Five electrons on a sphere around a monopole

Five electrons move on a continuous sphere of radius R = 0.5 bohr, pierced evenly by one flux quantum (all Landau levels, no Zeeman term). In units of R and ħ²/mR², and with kinetic momenta π, H = Σ½πᵢ² + ΣV over ten pairs, with V = 0.5/r along the chord r. E is the lowest level with S = 3/2, L = 5/2.

Bounds are rounded outwards (lower ones down, upper ones up). Gaps come from the printed numbers.

Shells l = 1/2, 3/2, 5/2, 7/2, … have energies 0.25, 1.75, 4.25, 7.75, … This symmetry first occurs in the configuration (1/2)³(3/2)², and has 1, 2, 2, 2, 10, 1, 12, … multiplets at kinetic energies 4.25, 5.75, 6.75, 7.25, 8.25, 9.25, 9.75, … So r ≤ 2 gives E ≥ 4.25 + 10 × 0.25 = 6.75.

In Legendre polynomials 1/r = ΣPₖ and r = 4/3 − (4/5)P₁ − (4/21)P₂ − (4/45)P₃ − … By exchange symmetry and angular momentum J, that state and the first of some other symmetries have these numbers of pairs.
pair | J | ⟨1/r⟩ = ⟨P₀⟩ + ⟨P₁⟩ + … | ⟨r⟩ | S = 3/2, L = 5/2 | S = 3/2, L = 3/2 | S = 1/2, L = 7/2 | S = 3/2, L = 1/2
(1/2)², antisymmetric | 0 | 1 − 1/3 = 2/3 | 8/5 | 3/2 | 3/2 | 3/2 | 3/2
(1/2)², symmetric | 1 | 1 + 1/9 = 10/9 | 56/45 | 3/2 | 3/2 | 3/2 | 3/2
(1/2)(3/2), antisymmetric | 1 | 1 + 0 − 1/5 = 4/5 | 48/35 | 13/8 | 9/4 | 9/8 | 15/8
(1/2)(3/2), antisymmetric | 2 | 1 − 4/15 − 1/25 = 52/75 | 272/175 | 27/8 | 11/4 | 27/8 | 25/8
(1/2)(3/2), symmetric | 1 | 1 − 2/9 + 1/5 = 44/45 | 464/315 | 1/8 | 3/4 | 3/8 | 3/8
(1/2)(3/2), symmetric | 2 | 1 + 2/5 + 1/25 = 36/25 | 176/175 | 7/8 | 1/4 | 9/8 | 5/8
(3/2)², antisymmetric | 0 | 1 − 1/15 + 1/5 − 9/35 = 92/105 | 48/35 | 0 | 0 | 0 | 1
(3/2)², antisymmetric | 2 | 1 − 1/75 − 3/25 − 9/175 = 428/525 | 48/35 | 1 | 1 | 0 | 0
(3/2)², symmetric | 3 | 1 + 1/25 + 1/25 + 9/1225 = 1332/1225 | 1584/1225 | 0 | 0 | 1 | 0
For S = 3/2, L = 5/2, first order is 4.25 + 0.5 × (1.0000 + 1.6667 + 1.3000 + 2.3400 + 0.1222 + 1.2600 + 0.8152), so E ≤ 8.503. Bazley's V ≥ Π(ΠV⁻¹Π)⁻¹Π, with Π projecting on this configuration, puts 1/⟨r⟩ for ⟨1/r⟩, giving 4.25 + 0.5 × (0.9375 + 1.2054 + 1.1849 + 2.1714 + 0.0849 + 0.8700 + 0.7292) ≈ 7.842, but the untouched levels start at 5.75, so only that much is proved.

Projecting V + c on all products under a kinetic cut leaves the others above cut − 10c. For example 1/(V + 1) ≈ 0.701 − 0.159P₁ − 0.102P₂ − 0.0707P₃ − … Against Rayleigh–Ritz there, relative to the Coulomb shift 4.15:
cut | multiplets | c | lower | upper | gap | time
6.75 | 3 | 0 | 6.750 | 8.491 | 42% | 30 ms
8.25 | 7 | 0 | 8.025 | 8.455 | 10% | 60 ms
9.75 | 18 | 0.1 | 8.171 | 8.432 | 6.3% | 0.12 s
12.25 | 56 | 0.3 | 8.227 | 8.418 | 4.6% | 0.30 s
15.75 | 161 | 0.7 | 8.281 | 8.406 | 3.0% | 0.58 s
18.75 | 372 | 1 | 8.297 | 8.403 | 2.6% | 2.8 s
At the last cut c = 0 would give 8.253. Altogether 8.297 ≤ E ≤ 8.403. In the trial state's main configurations, the projected (and trial) state has weight 0.982 (0.974) in (1/2)³(3/2)², 0.005 (0.007) in (1/2)³(3/2)(5/2), 0.005 (0.006) in (1/2)²(3/2)³, 0.004 (0.005) in (1/2)²(3/2)²(5/2) and 0.003 (0.004) in (1/2)(3/2)⁴, and its pairs average P₁ ≈ −0.117 (−0.121), P₂ ≈ −0.059 (−0.062) and P₃ ≈ −0.004 (−0.005).

The same method encloses those other symmetries' lowest levels.
symmetry | first in | first order | lowest level | against E
S = 3/2, L = 3/2 | (1/2)³(3/2)² | 4.25 + 0.5 × (1.0000 + 1.6667 + 1.8000 + 1.9067 + 0.7333 + 0.3600 + 0.8152) ≈ 8.391 | [8.20, 8.31] | order undecided
S = 1/2, L = 7/2 | (1/2)³(3/2)² | 4.25 + 0.5 × (1.0000 + 1.6667 + 0.9000 + 2.3400 + 0.3667 + 1.6200 + 1.0873) ≈ 8.740 | [8.42, 8.61] | 0.017 to 0.313 above
S = 3/2, L = 1/2 | (1/2)³(3/2)² | 4.25 + 0.5 × (1.0000 + 1.6667 + 1.5000 + 2.1667 + 0.3667 + 0.9000 + 0.8762) ≈ 8.488 | [8.27, 8.40] | order undecided